Density-matrix bounds for H₂AlAsH₂ as the Al–As bond stretches, (8e, 8o)

The model geometry is Cs, with these bond lengths in Å: Al–As 2.46; Al–H1 1.59; Al–H2 1.59; As–H3, As–H4 1.53. Angles: H1–Al–As 121°, H2–Al–As 120°, H3–As–Al 89°. Dihedrals: H1–Al–As–H3 −45°, H2–Al–As–H3 135°. From there Al–As is set to r = 2.1, 2.46, 3, 3.6, 4.2 and 4.9 Å, the pieces moving rigidly. At each point H is the Coulomb Hamiltonian of 8 electrons in the 8 natural orbitals of a ¹A′ CASSCF/cc-pVDZ solution, with 21 inner orbitals (15 a′, 6 a″) kept full. This finite model is defined by its integrals in double precision, and its lower bounds say nothing about the continuum.

Orbitals at 2.46 Å (Cs labels; main atomic weights; outer means beyond the valence shells):
1 (a′): mixed; As 4p 42%, As 4s 36%
2 (a′): σ(Al–As, Al–H); Al 3s 38%, H2 1s 27%, As 4p 19%
3 (a′): σ(Al–As, Al–H2); As 4p 45%, Al 3p 26%
4 (a′): σ(Al–H1); H1 1s 51%, Al 3p 32%
5 (a′): σ*(Al–As, Al–H); Al 3s 43%, As 4p 20%, H1 1s 16%
6 (a′): σ*(Al–H2); Al 3p 39%, H2 1s 23%, non-valence 17%
7 (a′): σ*(Al–H1); Al 3p 50%, H1 1s 23%, non-valence 12%
8 (a″): outer

E(r) is H's lowest singlet eigenvalue, in millihartree (mEh) from −2478.402 hartree. The correlation energy will mean its depth below the restricted Hartree–Fock solution of H that is reached from Φ, the closed-shell determinant of these orbitals with most weight in that state. How do the lower bounds hold up along this path, and do MP2 or coupled cluster fall below them?

Energy bounds are rounded outwards (lower ones down, upper ones up), and MP2, CCSD and CCSD(T) energies towards E. The bounds' gaps, and the percentages that follow, come from the printed numbers.

⟨H⟩ is linear in the one- and two-electron density matrices (the moments), so its minimum under conditions that every state obeys is a lower bound, here certified in interval arithmetic. The minimizing moments are called the optimum. With annihilators a, occupations n = a†a and their total N, ⟨B†B⟩ ≥ 0 for any linear combination B of monomials aa (D), a†a† (Q) or a†a (G). For aaa (T1) or a†aa (T2), the three-electron terms cancel in ⟨B†B + BB†⟩ ≥ 0. The moments are spin-invariant, and obey the sum rules ⟨X(N − 8)⟩ = ⟨XS_z⟩ = 0 for X = 1 or a†a.

Full CI gives the trial state Ψ (¹A′), which is numerically exact, so the gaps below are the lower bounds' own slack.
r | natural occupations | weight of Φ | correlation energy | E ≤
2.1 Å | 2.00 1.99 1.98 1.97 0.03 0.02 0.02 0.01 | 0.97 | 43.4 | −5.952
2.46 Å | 2.00 1.98 1.98 1.97 0.03 0.02 0.02 0.01 | 0.96 | 45.7 | −46.107
3 Å | 2.00 1.98 1.97 1.93 0.07 0.02 0.02 0.01 | 0.94 | 53.1 | −27.809
3.6 Å | 2.00 1.98 1.97 1.80 0.20 0.02 0.02 0.01 | 0.88 | 68.4 | 5.273
4.2 Å | 2.00 1.98 1.97 1.56 0.44 0.02 0.02 0.01 | 0.76 | 91.9 | 25.512
4.9 Å | 2.00 1.98 1.97 1.29 0.71 0.02 0.02 0.01 | 0.63 | 123 | 34.132

Lower bounds, with each gap as a share of the correlation energy:
r | DQ | DQG | DQG+T1 | DQG+T1+T2
2.1 Å | −45.7 (92%) | −8.59 (6.1%) | −6.762 (1.9%) | −5.972 (0.046%)
2.46 Å | −86.6 (89%) | −49.04 (6.4%) | −46.975 (1.9%) | −46.129 (0.048%)
3 Å | −65.3 (71%) | −31.27 (6.5%) | −28.789 (1.8%) | −27.841 (0.060%)
3.6 Å | −29.9 (51%) | 1.51 (5.5%) | 4.156 (1.6%) | 5.227 (0.067%)
4.2 Å | −9.6 (38%) | 21.70 (4.1%) | 24.338 (1.3%) | 25.456 (0.061%)
4.9 Å | −0.9 (28%) | 30.48 (3.0%) | 33.019 (0.90%) | 34.074 (0.047%)
mean seconds | 0.2 | 0.3 | 0.7 | 6.6

Next is the DQG optimum, uncertified. An eigenvalue is the least value of a condition's mean square over B with coefficients of norm 1 (– if above −10⁻⁵).
r | DQG gap | largest difference from Ψ's occupations | T1 eigenvalue | T2 eigenvalue | gap closed by T1
2.1 Å | 2.638 | 0.0018 | −0.0031 | −0.0055 | 69%
2.46 Å | 2.933 | 0.0022 | −0.0037 | −0.0059 | 70%
3 Å | 3.461 | 0.0026 | −0.0051 | −0.0077 | 72%
3.6 Å | 3.763 | 0.0032 | −0.0064 | −0.0094 | 70%
4.2 Å | 3.812 | 0.0038 | −0.0074 | −0.010 | 69%
4.9 Å | 3.652 | 0.0044 | −0.0081 | −0.011 | 70%

At 2.46 Å, Ψ has the leading weights |22220000⟩ 0.961, |21121100⟩ 0.0056, |22022000⟩ 0.0034 (digits are occupations of that point's natural orbitals, in order). The DQG optimum violates T1, for example on orbitals 2 [σ(Al–As, Al–H)], 3 [σ(Al–As, Al–H2)], 4 [σ(Al–H1)], 5 [σ*(Al–As, Al–H)] and 6 [σ*(Al–H2)]. Take B₁ = a₅↑a₄↑a₂↑, B₂ = a₆↑a₄↑a₂↑ and B₃ = a₆↑a₄↑a₃↑ (braces are anticommutators).
rounded mean of | Ψ | DQG
{B₁†, B₁} = n₂↑n₄↑n₅↑ + (1−n₂↑)(1−n₄↑)(1−n₅↑) = 1 − n₂↑ − n₄↑ − n₅↑ + n₂↑n₄↑ + n₂↑n₅↑ + n₄↑n₅↑ | 0.0069 | 0.0077
{B₂†, B₂} = n₂↑n₄↑n₆↑ + (1−n₂↑)(1−n₄↑)(1−n₆↑) | 0.0058 | 0.0048
{B₃†, B₃} = n₃↑n₄↑n₆↑ + (1−n₃↑)(1−n₄↑)(1−n₆↑) | 0.0036 | 0.0013
{B₁†, B₂} = [n₂↑n₄↑ − (1−n₂↑)(1−n₄↑)]a†₅↑a₆↑ = −(1 − n₂↑ − n₄↑)a†₅↑a₆↑ | 0.0022 | 0.0018
{B₁†, B₃} = [n₄↑ + (1−n₄↑)]a†₂↑a†₅↑a₆↑a₃↑ = a†₂↑a†₅↑a₆↑a₃↑ | −0.0035 | −0.0033
{B₂†, B₃} = [n₄↑n₆↑ − (1−n₄↑)(1−n₆↑)]a†₂↑a₃↑ = −(1 − n₄↑ − n₆↑)a†₂↑a₃↑ | 0.0011 | 0.0017
For B = B₁ − B₂ + 2B₃, the last column gives ⟨B†B + BB†⟩ = 0.0077 + 0.0048 + 4×0.0013 − 2×0.0018 − 4×0.0033 − 4×0.0017 = −0.0059, against 0.0043 in Ψ. Alone, this 3×3 block gives E ≥ −49.02, closing 0.7% of the gap.

That optimum also violates T2, for example on orbitals 2 [σ(Al–As, Al–H)], 5 [σ*(Al–As, Al–H)] and 6 [σ*(Al–H2)]. Take B₁ = a†₂↓a₅↑a₂↑ and B₂ = a†₆↓a₆↑a₅↑.
rounded mean of | Ψ | DQG
{B₁†, B₁} = n₂↑(1−n₂↓)n₅↑ + (1−n₂↑)n₂↓(1−n₅↑) = n₂↓ − n₂↑n₂↓ + n₂↑n₅↑ − n₂↓n₅↑ | 0.0050 | 0.0018
{B₂†, B₂} = n₅↑n₆↑(1−n₆↓) + (1−n₅↑)(1−n₆↑)n₆↓ | 0.0014 | −0.0002
{B₁†, B₂} = −[n₅↑ + (1−n₅↑)]a†₂↑a†₆↓a₆↑a₂↓ = −a†₂↑a†₆↓a₆↑a₂↓ | −0.0004 | −0.0012
The last column's −0.0002 for B₂ is already impossible, and the cross term makes it worse. For B = B₁ + 2B₂, ⟨B†B + BB†⟩ = 0.0018 − 4×0.0002 − 4×0.0012 = −0.0038, against 0.0090 in Ψ. Alone, this 2×2 block gives E ≥ −49.02, closing 0.7% of the gap.

At 4.2 Å, where the DQG gap is largest in mEh, Ψ has the leading weights |22220000⟩ 0.761, |22202000⟩ 0.211, |21120110⟩ 0.0039. The DQG optimum violates T2, for example on orbitals 5 [σ*(Al–As)] and 6, 7 [σ*(Al–H)]. Take B₁ = a†₆↓a₇↑a₅↑ and B₂ = a†₅↓a₇↑a₅↑.
rounded mean of | Ψ | DQG
{B₁†, B₁} = n₅↑(1−n₆↓)n₇↑ + (1−n₅↑)n₆↓(1−n₇↑) = n₆↓ − n₅↑n₆↓ + n₅↑n₇↑ − n₆↓n₇↑ | 0.0063 | 0.0032
{B₂†, B₂} = n₅↑(1−n₅↓)n₇↑ + (1−n₅↑)n₅↓(1−n₇↑) | 0.0017 | 0.0019
{B₁†, B₂} = −[n₅↑n₇↑ − (1−n₅↑)(1−n₇↑)]a†₅↓a₆↓ = (1 − n₅↑ − n₇↑)a†₅↓a₆↓ | 0.0024 | 0.0048
In the last column the cross term's size exceeds the Cauchy–Schwarz limit √(0.0032×0.0019) = 0.0025. For B = B₁ − B₂, ⟨B†B + BB†⟩ = 0.0032 + 0.0019 − 2×0.0048 = −0.0045, against 0.0032 in Ψ. Alone, this 2×2 block gives E ≥ 21.76, closing 1.6% of the gap.

That optimum also violates T1, for example on orbitals 2 [σ(Al–H)], 4 [σ(Al–As)] and 5 [σ*(Al–As)]. Take B₁ = a₄↑a₂↓a₂↑ and B₂ = a₅↓a₅↑a₄↑.
rounded mean of | Ψ | DQG
{B₁†, B₁} = n₂↑n₂↓n₄↑ + (1−n₂↑)(1−n₂↓)(1−n₄↑) = 1 − n₂↑ − n₂↓ − n₄↑ + n₂↑n₂↓ + n₂↑n₄↑ + n₂↓n₄↑ | 0.7719 | 0.7783
{B₂†, B₂} = n₄↑n₅↑n₅↓ + (1−n₄↑)(1−n₅↑)(1−n₅↓) | 0.0014 | −0.0003
{B₁†, B₂} = [n₄↑ + (1−n₄↑)]a†₂↑a†₂↓a₅↓a₅↑ = a†₂↑a†₂↓a₅↓a₅↑ | −0.0095 | −0.0285
The last column's −0.0003 for B₂ is already impossible, and the cross term makes it worse. For B = B₁ + 16B₂, ⟨B†B + BB†⟩ = 0.7783 − 256×0.0003 − 32×0.0285 = −0.2105, against 0.8263 in Ψ. Alone, this 2×2 block gives E ≥ 21.74, closing 1.0% of the gap.

At 4.9 Å, Ψ has the leading weights |22220000⟩ 0.628, |22202000⟩ 0.345, |21120110⟩ 0.0032. The DQG optimum violates T2, for example on orbitals 2 [σ(Al–H)], 5 [σ*(Al–As)] and 6 [σ*(Al–H)]. Take B₁ = a†₅↓a₆↑a₂↑ and B₂ = a†₅↓a₅↑a₂↑.
rounded mean of | Ψ | DQG
{B₁†, B₁} = n₂↑(1−n₅↓)n₆↑ + (1−n₂↑)n₅↓(1−n₆↑) = n₅↓ − n₂↑n₅↓ + n₂↑n₆↑ − n₅↓n₆↑ | 0.0059 | 0.0033
{B₂†, B₂} = n₂↑n₅↑(1−n₅↓) + (1−n₂↑)(1−n₅↑)n₅↓ | 0.0017 | 0.0018
{B₁†, B₂} = [n₂↑(1−n₅↓) − (1−n₂↑)n₅↓]a†₆↑a₅↑ = (n₂↑ − n₅↓)a†₆↑a₅↑ | 0.0019 | 0.0042
In the last column the cross term's size exceeds the Cauchy–Schwarz limit √(0.0033×0.0018) = 0.0024. For B = B₁ − B₂, ⟨B†B + BB†⟩ = 0.0033 + 0.0018 − 2×0.0042 = −0.0033, against 0.0038 in Ψ. Alone, this 2×2 block, the better of two tried, gives E ≥ 30.50, closing 0.5% of the gap.

MP2, CCSD (iterated from the CISD amplitudes) and CCSD(T) are floating-point values for the same H, on the restricted Hartree–Fock solution that Φ relaxes to.
r | HOMO–LUMO gap (hartree) | MP2 | CCSD | CCSD(T)
2.1 Å | 0.70 | 8.4 | −5.851 | −5.920
2.46 Å | 0.61 | −30.7 | −45.984 | −46.067
3 Å | 0.44 | −8.4 | −27.57 | −27.725
3.6 Å | 0.31 | 33.9 | 5.88 | 5.466
4.2 Å | 0.23 | 67.9 | 26.80 | 25.78
4.9 Å | 0.17 | 90.2 | 36.2 | 34.135
All the values shown lie above the upper bounds, and so above E.

One point's lower bound and another's upper bound enclose E(4.9 Å) − E(2.46 Å), which the trial energies put at 80.239.
conditions | at least | at most | width over that
DQG | 30.48 − (−46.107) = 76.587 | 34.132 − (−49.04) = 83.172 | 8.2%
DQG+T1 | 33.019 − (−46.107) = 79.126 | 34.132 − (−46.975) = 81.107 | 2.5%
DQG+T1+T2 | 34.074 − (−46.107) = 80.181 | 34.132 − (−46.129) = 80.261 | 0.10%
DQG proves that 2.46 Å is the lowest of these points in this orbital space, whereas DQ cannot rule out 3 Å.